Checking a proposed bound for a compass model on a graph of six sites and nine bonds

Each site has a spin ½ with Pauli matrices X, Y, Z, and a string is a product of these. A bound on the lowest eigenvalue E₀ is claimed by adding the numbered lines. Is the proof sound, and is the claim true?
  (a) H = −3Z₁Z₂ − 3X₁X₃ − 3Z₁Z₄ − 2X₂X₄ − Y₂Y₅ − Z₃Z₅ − Y₃Y₆ − X₄X₅ − 3X₅X₆
    (1) −3Z₁Z₂ − 2X₂X₄ − Y₂Y₅ ≥ −√14, as these anticommute
    (2) −3X₁X₃ − 3Z₁Z₄ ≥ −3√2, as these anticommute
    (3) −X₄X₅ ≥ −1
    (4) −Z₃Z₅ − 3X₅X₆ − Y₃Y₆ ≥ −√11, as these anticommute
    Claim: E₀ ≥ −1 − 3√2 − √11 − √14
  (b) H = Y₁Y₂ + Z₁Z₃ + X₁X₄ + Z₂Z₄ + X₂X₅ + Y₃Y₅ + X₃X₆ + Y₄Y₅ + Z₅Z₆
    (1) Y₁Y₂ + Z₁Z₃ + X₁X₄ ≥ −1, as when one string is ±1 the rest have mean 0
    (2) Z₂Z₄ + X₂X₅ + Y₄Y₅ ≥ −1, as when one string is ±1 the rest have mean 0
    (3) Y₃Y₅ + X₃X₆ + Z₅Z₆ ≥ −√3, as these anticommute
    Claim: E₀ ≥ −2 − √3
  (c) H = 3Z₁Z₂ + Y₁Y₃ + 3X₁X₄ + X₂X₄ + Y₂Y₅ + X₃X₅ + Z₃Z₆ + Z₄Z₅ + X₅X₆
    (1) 3Z₁Z₂ + Y₁Y₃ + 3X₁X₄ ≥ −3, as when one string is ±1 the rest have mean 0
    (2) X₂X₄ ≥ −1
    (3) X₃X₅ + Z₄Z₅ + Y₂Y₅ ≥ −1, as when one string is ±1 the rest have mean 0
    (4) X₅X₆ + Z₃Z₆ ≥ −1, as when one string is ±1 the rest have mean 0
    Claim: E₀ ≥ −6

Proved bounds are rounded outwards (lower ones down, upper ones up). Percentages come from the rounded numbers as printed.

(a) Line by line:
(1) (−3Z₁Z₂ − 2X₂X₄ − Y₂Y₅)² = 14, so the minimum is −√14.
(2) (−3X₁X₃ − 3Z₁Z₄)² = 18, so the minimum is −3√2.
(3) (−X₄X₅)² = 1, so the minimum is −1.
(4) (−Z₃Z₅ − 3X₅X₆ − Y₃Y₆)² = 11, so the minimum is −√11.
The left sides add up to H. So the proof is sound, and E₀ ≥ −1 − 3√2 − √11 − √14 ≥ −12.3010.

For an upper bound, take these blocks side by side (unnormalized, with Z = 1 on ↑):
  5|↑↑↑⟩ + |↑↑↓⟩ + |↑↓↑⟩ + 2|↑↓↓⟩ + 2|↓↑↑⟩ + |↓↑↓⟩ + |↓↓↑⟩ + 5|↓↓↓⟩ on sites 1, 2 and 4, with ⟨X₁⟩ = ⟨X₂X₄⟩ = 22/31, ⟨Y₂⟩ = 0, ⟨X₄⟩ = 14/31, ⟨Z₁Z₂⟩ = ⟨Z₁Z₄⟩ = 21/31
  3|↑↑↑⟩ + 4|↑↑↓⟩ + 3|↑↓↑⟩ + 3|↑↓↓⟩ + 3|↓↑↑⟩ + 3|↓↑↓⟩ + 4|↓↓↑⟩ + 3|↓↓↓⟩ on sites 3, 5 and 6, with ⟨X₃⟩ = ⟨X₅⟩ = ⟨X₅X₆⟩ = 42/43, ⟨Y₅⟩ = 0, ⟨Y₃Y₆⟩ = 6/43, ⟨Z₃Z₅⟩ = 7/43
A term's mean is the product of its parts' means in the blocks. This gives ⟨H⟩ = −3·(21/31) − 3·(22/31)·(42/43) − 3·(21/31) − 2·(22/31) − 7/43 − 6/43 − (14/31)·(42/43) − 3·(42/43) ≤ −11.2370.

Hence −12.3010 ≤ E₀ ≤ −11.2370, a gap of 9.5% of the trial energy's depth below the spectrum's mean (at 0). Numerically (uncertified) E₀ ≈ −11.4175, so the lower bound has 83% of the slack.

(b) Line by line:
(1) (Y₁Y₂ + Z₁Z₃ + X₁X₄)² = 3, so the minimum is −√3, not −1. It is reached where no one string is ±1.
(2) (Z₂Z₄ + X₂X₅ + Y₄Y₅)² = 3, so the minimum is −√3, not −1. It is reached where no one string is ±1.
(3) (Y₃Y₅ + X₃X₆ + Z₅Z₆)² = 3, so the minimum is −√3.
The left sides add up to H. With lines (1) and (2) corrected, the argument proves only E₀ ≥ −√3 − √3 − √3 = −3√3 ≥ −5.1962, against the claimed −2 − √3 ≈ −3.7321.

For an upper bound, take these blocks side by side:
  −3i|↑↑↑⟩ − 3|↑↑↓⟩ + (−3 + 3i)|↑↓↑⟩ + (3 + 3i)|↑↓↓⟩ + 6|↓↑↑⟩ − 2i|↓↑↓⟩ + (−3 − 3i)|↓↓↑⟩ + (−1 + i)|↓↓↓⟩ on sites 1, 3 and 4, with ⟨Y₁⟩ = 16/19, ⟨X₃⟩ = ⟨Y₃⟩ = −2/3, ⟨Y₄⟩ = −15/19, ⟨Z₄⟩ = 8/19, ⟨X₁X₄⟩ = −8/19, ⟨Z₁Z₃⟩ = −1/3
  i|↑↑↑⟩ + 3i|↑↑↓⟩ − 4|↑↓↑⟩ − 3|↑↓↓⟩ + 4|↓↑↑⟩ + 6|↓↑↓⟩ + 5i|↓↓↑⟩ + 3i|↓↓↓⟩ on sites 2, 5 and 6, with ⟨Y₂⟩ = −102/121, ⟨Z₂⟩ = ⟨Z₅Z₆⟩ = −51/121, ⟨Y₅⟩ = 102/121, ⟨X₆⟩ = 108/121, ⟨X₂X₅⟩ = −40/121
This gives ⟨H⟩ = (16/19)·(−102/121) − 1/3 − 8/19 + (−51/121)·(8/19) − 40/121 + (−2/3)·(102/121) + (−2/3)·(108/121) + (−15/19)·(102/121) − 51/121 ≤ −4.2163. That is below the claimed bound, so the claim is false.

Hence −5.1962 ≤ E₀ ≤ −4.2163, a gap of 23% of the trial energy's depth below the spectrum's mean (at 0). Numerically E₀ ≈ −4.8480, so the upper bound has 64% of the slack.

(c) Line by line:
(1) (3Z₁Z₂ + Y₁Y₃ + 3X₁X₄)² = 19, so the minimum is −√19, not −3. It is reached where no one string is ±1.
(2) (X₂X₄)² = 1, so the minimum is −1.
(3) (X₃X₅ + Z₄Z₅ + Y₂Y₅)² = 3, so the minimum is −√3, not −1. It is reached where no one string is ±1.
(4) (X₅X₆ + Z₃Z₆)² = 2, so the minimum is −√2, not −1. It is reached where no one string is ±1.
The left sides add up to H. With lines (1), (3) and (4) corrected, the argument proves only E₀ ≥ −√19 − 1 − √3 − √2 = −1 − √2 − √3 − √19 ≥ −8.5052, against the claimed −6.

For an upper bound, take these blocks side by side:
  |↑↑↓⟩ − 2|↑↓↑⟩ − 2|↓↑↑⟩ + |↓↓↓⟩ on sites 1, 2 and 4, with ⟨Y₁⟩ = ⟨Y₂⟩ = 0, ⟨Z₄⟩ = 3/5, ⟨X₁X₄⟩ = ⟨X₂X₄⟩ = −4/5, ⟨Z₁Z₂⟩ = −3/5
  |↑↑↑⟩ − 2|↑↓↓⟩ + |↓↑↓⟩ − 2|↓↓↑⟩ on sites 3, 5 and 6, with ⟨Y₃⟩ = ⟨Y₅⟩ = 0, ⟨Z₅⟩ = ⟨Z₃Z₆⟩ = −3/5, ⟨X₃X₅⟩ = ⟨X₅X₆⟩ = −4/5
This gives ⟨H⟩ = 3·(−3/5) + 3·(−4/5) − 4/5 − 4/5 − 3/5 + (3/5)·(−3/5) − 4/5 = −7.56. That is below the claimed bound, so the claim is false.

Hence −8.5052 ≤ E₀ ≤ −7.56, a gap of 13% of the trial energy's depth below the spectrum's mean (at 0). Numerically E₀ ≈ −7.8832, so the lower bound has 66% of the slack.